Boundary terms in a cluster bound for the t–J–V model on the square lattice at n = 1/3

Spin-½ electrons move on an infinite two-dimensional lattice, and the operators c are projected so that no site is doubly occupied. The bond vectors, in the lattice basis, are (1,0), (0,1). Each site has four bonds.

  H = Σ_bonds [−t T_ij + V n_i n_j + J(S_i·S_j − (1/4) n_i n_j)],

with T_ij = Σ_σ (c†_iσ c_jσ + h.c.), n_i = n_i↑ + n_i↓ and S_i the spin at i. Here t = 1, V = 3 and J = 0.5. There are n = 1/3 electrons per site, and e is the ground-state energy per site.

Take the cluster 01 02 10 11 12 13 21 22, with sites numbered 1 to 8 in that order. Sites are named by position, so 10 is the site at (1,0). Which equalities between the means of equivalent operators raise its lower bound on e most, once the weights of H's own terms are optimized?

Bounds are rounded outwards (lower ones down, upper ones up). Gaps and percentages come from the printed numbers.

Averaging a ground state over the lattice's symmetries keeps its energy and gives equivalent terms equal means. So if a cluster operator h has the same total coefficient, for each type of term, as one cell of H − μ Σ n_i, then e − (1/3)μ = ⟨h⟩, which is at least the lowest level λ of h over all sectors of particle number and Sᶻ. Each bound has its own best μ, and a cluster's means refer to a mixture of the lowest states of h with the right density. The cluster has the bonds 12 14 25 34 45 47 56 58 78. Equal weights give
  h = −(2/9)(T_12 + T_14 + T_25 + T_34 + T_45 + T_47 + T_56 + T_58 + T_78) + (1/9)(S_1·S_2 + S_1·S_4 + S_2·S_5 + S_3·S_4 + S_4·S_5 + S_4·S_7 + S_5·S_6 + S_5·S_8 + S_7·S_8) + (23/36)(n_1 n_2 + n_1 n_4 + n_2 n_5 + n_3 n_4 + n_4 n_5 + n_4 n_7 + n_5 n_6 + n_5 n_8 + n_7 n_8) − μ[0.125(n_1 + n_2 + n_3 + n_4 + n_5 + n_6 + n_7 + n_8)],
and e ≥ −0.7946 at μ ≈ 0.36. The largest sector has 560 states. Some of the means that should agree are (uncertified)
  T_12 0.627, T_14 0.409, T_34 0.463, T_45 0.306;
  S_1·S_2 −0.007, S_1·S_4 −0.017, S_3·S_4 −0.007, S_4·S_5 −0.032;
  n_1 n_2 0.010, n_1 n_4 0.029, n_3 n_4 0.015, n_4 n_5 0.047;
  n_1 0.350, n_3 0.360, n_4 0.274.
The optimized weights, at μ = 1.06, round to
  h = −0.09(T_12 + T_78)/2 − 0.93(T_14 + T_25 + T_47 + T_58)/4 − 0.41(T_34 + T_56)/2 − 0.57 T_45 + 0.09(S_1·S_2 + S_7·S_8)/2 + 0.1(S_1·S_4 + S_2·S_5 + S_4·S_7 + S_5·S_8)/4 + 1.33(S_3·S_4 + S_5·S_6)/2 − 0.52 S_4·S_5 + 0.82(n_1 n_2 + n_7 n_8)/2 + 2.54(n_1 n_4 + n_2 n_5 + n_4 n_7 + n_5 n_8)/4 + 1.78(n_3 n_4 + n_5 n_6)/2 + 0.61 n_4 n_5 − 0.75(n_1 + n_2 + n_7 + n_8)/4 − 0.22(n_3 + n_6)/2 − 0.09(n_4 + n_5)/2.
With 0, 1, 2, … electrons the lowest levels are about 0.00, −0.85, −1.075, −1.075, −1.075, −0.87, −0.48, 0.88, 3.59. The proved minimum gives e ≥ −1.0755 + 1.06 × 1/3 ≥ −0.7222. A separate certificate, not shown, has less rounded coefficients, and its own minimum over all particle numbers gives −0.7220.

Upper bounds come from trial states. Uncorrelated sites, filled at random, have energy 23/36. A Fermi sea with one fixed spin direction on each site in a doubled cell (a net spin of 0.17 per site, densities that differ by up to 0.43 on equivalent sites) gives e ≤ −0.3357. Separate strips holding 7/8 of the bonds, in matrix-product states of bond dimension 120, give e ≤ −0.4266. A gap is the distance from a lower bound to −0.4266, relative to the energy 23/36 + 0.4266 ≈ 1.0655 gained over the uncorrelated sites.

If operators F and G are equivalent in the lattice, a multiple of F − G may be added to h, and the best one forces ⟨F⟩ = ⟨G⟩. Below, operators are averaged over the permutations generated by (1 2)(3 6)(4 5)(7 8) and (1 7)(2 8). We write S_ij = ½ c†_i σ c_j + h.c. (σ being the Pauli matrices). For the five types of operator whose means disagree most, among simple ones on up to three orbitals, imposing just the most violated relation gives
  n_4 T_28 − n_3 T_17, with mean 0.117: e ≥ −0.7081;
  S_3·S_17 − S_4·S_28, with mean 0.087: e ≥ −0.7106;
  T_17 − T_35, with mean 0.071: e ≥ −0.7146;
  n_4 T_26 − n_1 T_37, with mean 0.067: e ≥ −0.7115;
  n_1 n_3 n_7 − n_1 n_5 n_7, with mean 0.045: e ≥ −0.7173.
Each step below makes such trials and keeps the best, reoptimizing all coefficients. An arrow is a translation, and ~ another symmetry.
step | F | G | their sites | ⟨F⟩, ⟨G⟩ before | both after | lower bound | its rise as a share of the starting gap
1 | n_4 T_28 | n_3 T_17 | 11 02 22 → 10 01 21 | 0.128, 0.011 | 0.122 | −0.7081 | 4.7%
2 | T_17 | T_35 | 01 21 ~ 10 12 | 0.342, 0.235 | 0.274 | −0.6985 | 3.2%
3 | S_1·S_57 | S_4·S_26 | 01 12 21 ~ 11 02 13 | −0.034, −0.073 | −0.051 | −0.6901 | 2.8%
4 | n_1 T_45 | n_1 T_34 | 01 11 12 ~ 01 10 11 | 0.120, 0.087 | 0.108 | −0.6782 | 4.0%
5 | n_1 T_58 | n_3 T_12 | 01 12 22 ~ 10 01 02 | 0.167, 0.139 | 0.152 | −0.6762 | 0.7%
6 | n_1 T_25 | n_3 T_14 | 01 02 12 ~ 10 01 11 | 0.121, 0.106 | 0.112 | −0.6739 | 0.8%
7 | S_1·S_35 | S_4·S_28 | 01 10 12 ~ 11 02 22 | −0.058, −0.073 | −0.061 | −0.6723 | 0.5%
8 | S_1·S_23 | S_4·S_23 | 01 02 10 ~ 11 02 10 | −0.052, −0.066 | −0.063 | −0.6708 | 0.5%
9 | S_1·S_27 | S_4·S_16 | 01 02 21 ~ 11 01 13 | −0.029, −0.047 | −0.039 | −0.6688 | 0.7%
10 | S_3·S_25 | S_1·S_78 | 10 02 12 ~ 01 21 22 | −0.025, −0.042 | −0.020 | −0.6678 | 0.3%
11 | S_3·S_15 | S_1·S_37 | 10 01 12 ~ 01 10 21 | −0.041, −0.058 | −0.044 | −0.6665 | 0.4%
12 | n_1 n_3 n_5 | n_1 n_5 n_7 | 01 10 12 ~ 01 12 21 | 0.050, 0.041 | 0.047 | −0.6657 | 0.3%

At step 4 the largest mismatch, 0.064 between T_13 and T_15, would have gained 0.0045, against 0.0119 for the one kept.

Optimizing the weights of H's terms imposes 11 relations and gives −0.7220. Whole families add to that:
family | more relations | lower bound | share of that gap closed
+ S_k·S_ij | 25 | −0.6703 | 18%
+ n_k T_ij | 25 | −0.6725 | 17%
+ n_k n_i n_j | 8 | −0.7079 | 4.8%
+ T_ij | 3 | −0.7100 | 4.1%
+ n_k S_i·S_j | 25 | −0.7102 | 4.0%
+ n_i n_j | 3 | −0.7193 | 0.9%
+ S_i·S_j | 3 | −0.7205 | 0.5%
+ the families on up to two orbitals together | 9 | −0.7059 | 5.5%
+ the families on up to three orbitals together | 92 | −0.6553 | 23%
The single families' largest mismatches at the optimized weights are S_3·S_17 −0.010 against S_4·S_28 −0.097; n_4 T_28 0.128 against n_3 T_17 0.011; n_1 n_3 n_7 0.107 against n_1 n_5 n_7 0.062; T_17 0.308 against T_35 0.237; n_1 S_5·S_7 −0.028 against n_1 S_3·S_7 −0.054; n_1 n_6 0.096 against n_1 n_8 0.082; S_1·S_7 0.010 against S_3·S_5 −0.012.
The last row took 5 s from a warm start, and the twelve chosen relations reach 84% of its gain over their starting point.

The gap 0.2287 of the best bound splits among the terms of H by the difference of their uncertified means:
term | coefficient per site | mean in the bound | in the best trial state | part of the gap
T_ij | −2 | 0.447 | 0.347 | 0.200
S_i·S_j | 1 | −0.025 | −0.013 | 0.012
n_i n_j | 5.75 | 0.046 | 0.049 | 0.017

Result: −0.6553 ≤ e ≤ −0.4266, a gap of 21%. The lower bound comes from adding the families on up to three orbitals together, by a separate certificate that is not shown. The best mean-field energy found, −0.3357, is too high by 0.0909 to 0.3196.